Ground-state energy in 24 dimensions of matter with the softened repulsion 1/(r² + 1)¹⁴

Identical classical particles lie in 24 dimensions at mean density 1, with the pair energy v(r) = 1/(r² + 1)¹⁴. Bound e₀, the infimum of the energy per particle e over all periodic configurations, with any cell and any number of particles in it.

Bounds are rounded outwards (lower ones down, upper ones up). Gaps come from the printed bounds.

The potential is a mixture of Gaussians, v = ∫ exp(−τr²) dμ with dμ = τ¹³ exp(−τ) dτ/Γ(14). Each is positive and has a positive transform, so it contributes at least the larger of 0 and [(π/τ)¹² − 1]/2. So split v at τ = π into the narrow part s and the wide part w, with ŵ(k) = ∫₀^π (π/τ)¹² exp(−π²k²/τ) dμ. Poisson summation gives
e = b + ½ Σ n s(r) + ½ Σ m ŵ(k),
where n is the mean number of partners at distance r, m ≥ 0 is the Bragg intensity at |k| > 0 (1 for each reciprocal vector of a lattice), and transforms use exp(−2πik·x). Both sums are nonnegative, as in Onsager's argument, so e₀ ≥ b = [ŵ(0) − w(0)]/2 ≈ (0.00012186383 − 0.00000569636)/2, which rounds down to 0.00005808373.

Crystals, with both sums taken over all shells and their tails bounded:
crystal | first two r (n) | ½ Σ n s | first two k (m) | ½ Σ m ŵ | e, at most
Leech | 2 (196560), 2.449 (1.68×10⁷) | 0.0000051680 | 2 (196560), 2.449 (1.68×10⁷) | 0.0000019085 | 0.0000651603
D₂₄⁺ | 1.414 (1104), 2 (170064) | 0.0001087066 | 1.414 (1104), 2 (170064) | 0.0000117845 | 0.0001785749
D₂₄ | 1.374 (1104), 1.943 (170064) | 0.0001917843 | 1.029 (48), 1.456 (1104) | 0.0000248710 | 0.0002747391
D₂₄* | 1.029 (48), 1.456 (1104) | 0.0010355524 | 1.374 (1104), 1.943 (170064) | 0.0000186695 | 0.0011123057
ℤ²⁴ | 1 (48), 1.414 (1104) | 0.00158516988 | 1 (48), 1.414 (1104) | 0.00003550876 | 0.0016787624

The sums can't both be small. For any radial Schwartz function g, Σ n g(r) − Σ m ĝ(k) = ĝ(0) − g(0), so g ≤ s and ĝ ≥ −ŵ give Cohn and Kumar's bound e₀ ≥ b + [ĝ(0) − g(0)]/2. One shell, the same in r and k, satisfies this identity for every cubic in x = πr² times e⁻ˣ if x² − 21x + 91 = 0 and n = m = eˣ/((1/6)x − 1). The larger root is x = 14.89, so r = 2.1769 and n = 1972000. A cubic can thus gain at most (1972000/2)(3.358×10⁻¹² + 1.453×10⁻¹²), which rounds up to 4.75×10⁻⁶. With x = πr² and y = πk², the transform takes x, x², x³ times e⁻ˣ to 12 − y, 156 − 26y + y², 2184 − 546y + 42y² − y³ times e⁻ʸ. So
g = (−9.43×10⁻⁷ + (8.25×10⁻¹⁰)x + (2.41×10⁻⁷)x² − (1.3×10⁻⁸)x³) e⁻ˣ has
ĝ = (8.2709×10⁻⁶ + (8.31175×10⁻⁷)y − (3.05×10⁻⁷)y² + (1.3×10⁻⁸)y³) e⁻ʸ.
Interval arithmetic proves both inequalities for this pair, which gains 4.60695×10⁻⁶: e₀ ≥ 0.0000626.

Optimized polynomials, verified in the same way. Gaps are relative to the correlation energy, 0.000009054, by which the upper bound undercuts the 0.000074214 of uncorrelated particles. The shells (uncertified) are the first with a weight over 0.001 in the relaxed optimum, the cheapest n, m ≥ 0 that obey Poisson's formula to that degree. No configuration need have them.
degree | r (n) | k (m) | lower bound | gap | seconds
3 | 2.177 (1.97×10⁶) | 2.177 (1.97×10⁶) | 0.00006282 | 26% | 0.1
7 | 2.073 (5.25×10⁵), 2.66 (1.70×10⁸) | 2.073 (5.25×10⁵), 2.66 (1.70×10⁸) | 0.000064214 | 10% | 0.2
11 | 2.032 (3.07×10⁵), 2.543 (4.85×10⁷) | 2.032 (3.07×10⁵), 2.543 (4.85×10⁷) | 0.000064747 | 4.6% | 0.2
19 | 2.007 (216714), 2.471 (2.15×10⁷) | 2.007 (216714), 2.471 (2.15×10⁷) | 0.0000650676 | 1.0% | 0.3
31 | 2.001 (198798), 2.452 (1.73×10⁷) | 2.001 (198798), 2.452 (1.73×10⁷) | 0.0000651329 | 0.30% | 0.6
So 0.0000651329 ≤ e₀ ≤ 0.0000651603. Cohn, Kumar, Miller, Radchenko and Viazovska proved the Leech lattice optimal for every Gaussian, so it is the true ground state here.

On the Leech crystal, the slack n (s − g)/2 or m (ŵ + ĝ)/2 of the last g is shared as 0.1% at r = 2, 0.3% at r = 2.449, 0.7% at r = 2.828, 0.1% at k = 2, 0.3% at k = 2.449, 0.7% at k = 2.828 and 97.8% farther out.

With the g of degree 31, Σ n (s − g) is at most twice the gap of 2.74×10⁻⁸ in any configuration at least as good as the best crystal here. For r ≤ 1.6, s − g ≥ 9.5×10⁻⁹, so a particle averages at most 5.8 partners there, where an ideal gas has 153. For r ≤ 1.8, s − g ≥ 2.3×10⁻¹⁰, so a particle averages at most 239 partners there, where an ideal gas has 2600. For 2.1 ≤ r ≤ 2.25, s − g ≥ 2.7×10⁻¹³, so a particle averages at most 202963 partners there, where an ideal gas has 440000.